A donor at the edge of a square quantum well in a magnetic field

An electron between hard walls at z = 0 and 1 has H = ½(p + A)² − 1/r, with r measured from z = 0 on the axis, and A = 0.25(−y, x), in effective atomic units. In the continuum, enclose E, the lowest level with L_z = −1, measured from ½π² + 0.25.

Bounds are rounded outwards (lower ones down, upper ones up), with the costs Δ rounded down, and θ and the lowest K up. Percentages come from the printed bounds, and the one after “at most” is rounded up.

With ρ the distance in the plane, 1/r ≤ 1/ρ, and dropping the diamagnetic term gives the two-dimensional level n = 3/2, E ≥ −2/9 − 0.5, the last term being B(L_z − 1)/2.

Subband n is sin(nπz). The next six subbands, 2, 3, 4, 5, 6 and 7, cost 3, 8, 15, 24, 35 and 48 times ½π² more than the lowest, or at least Δ = 14.8, 39.4, 74, 118, 172 and 236. Hydrogen's ground state and the diamagnetic inequality give ⟨1/r⟩ ≤ √(2⟨K⟩) for the whole kinetic energy K. The ratio of that bound to K's excess over the threshold falls as K grows. So in the higher subbands it is greatest at their lowest K, about 20, where it's √40/14.8 ≤ θ = 0.43. So 0.57Δ is left after the attraction. Let V(ρ) be the elements of 1/r from the lowest subband, with V₁ the diagonal one. Keeping that subband alone, the planar well of depth V₁ bounds E from above. Completing a square with each higher subband's remaining cost gives the deeper well W = V₁ + ΣV²/(0.57Δ), which bounds it from below. The table shows three of the V. Its W sums five, unrounded, and charges the rest of the variance to the sixth Δ.
ρ | 1/ρ | V₁ | V to 2 | V to 3 | V to 4 | variance of 1/r | W | 1.25/ρ − 0.262 + 0.03125ρ²
0.04 | 25.0 | 2.40 | 1.1 | 0.60 | 0.43 | 2.0 | 2.56 | 31.0
0.07 | 14.3 | 2.34 | 1.0 | 0.51 | 0.35 | 1.5 | 2.48 | 17.6
0.1 | 10.0 | 2.28 | 0.94 | 0.43 | 0.27 | 1.2 | 2.39 | 12.2
0.2 | 5.00 | 2.04 | 0.67 | 0.22 | 0.11 | 0.51 | 2.09 | 5.99
0.4 | 2.50 | 1.60 | 0.34 | 0.044 | 0.019 | 0.12 | 1.62 | 2.87
0.6 | 1.67 | 1.28 | 0.18 | 0.0029 | 0.0062 | 0.031 | 1.29 | 1.83
1 | 1.00 | 0.889 | 0.061 | −0.0059 | 0.0026 | 0.0037 | 0.890 | 1.02
2 | 0.500 | 0.484 | 0.010 | −0.0018 | 6.6e-4 | 1.0e-4 | 0.484 | 0.488
3 | 0.333 | 0.328 | 0.0032 | −6.2e-4 | 2.3e-4 | 1.0e-5 | 0.328 | 0.436
5 | 0.200 | 0.199 | 7.1e-4 | −1.4e-4 | 5.5e-5 | 5.2e-7 | 0.199 | 0.769
The last column is proved to exceed W, so E ≥ −0.5 + 0.262 − 1.25²/(2·1.5²) ≥ −0.586. The mean squared separation along z is 1·(1/3 − 0.5/π²) ≈ 0.2827, so far out V₁ ≈ 1/ρ − 0.141/ρ³.

Fine staircases put V₁'s level between −0.476462 and −0.476360, so E ≤ −0.476360. All the V² add up to the variance of 1/r in the lowest subband, so W's sum can stop after a few terms, with the remainder charged to the next Δ:
terms | next Δ | lower | gap/binding | seconds
0 | 14.8 | −0.476753 | 0.083% | 0.6
1 | 39.4 | −0.476748 | 0.081% | 0.6
2 | 74 | −0.476747 | 0.081% | 0.5
3 | 118 | −0.476747 | 0.081% | 0.5
5 | 236 | −0.476747 | 0.081% | 0.6
So one subband misses at most 0.082% of the binding energy, which is taken at the upper bound. The staircases' own error is 26% of the last gap.

The one-subband state has ⟨ρ⟩ ≈ 2.11 and ⟨V₁⟩ ≈ 0.536, and ⟨V²⟩/Δ is 0.0023/14.8 ≈ 1.6e-4 for 2, 5.9e-5/39.4 ≈ 1.5e-6 for 3, 1.5e-5/74 ≈ 2.0e-7 for 4, 2.7e-6/118 ≈ 2.3e-8 for 5 and 1.1e-6/172 ≈ 6.4e-9 for 6 (uncertified).

Scaling the whole geometry, with each E measured from its own subband:
width | θ | lower | upper | gap/binding
0.3 | 0.13 | −0.519027 | −0.518908 | 0.023%
0.6 | 0.26 | −0.502306 | −0.502150 | 0.031%
0.8 | 0.35 | −0.489649 | −0.489414 | 0.048%
1 | 0.43 | −0.476747 | −0.476360 | 0.081%
1.2 | 0.52 | −0.464048 | −0.463377 | 0.14%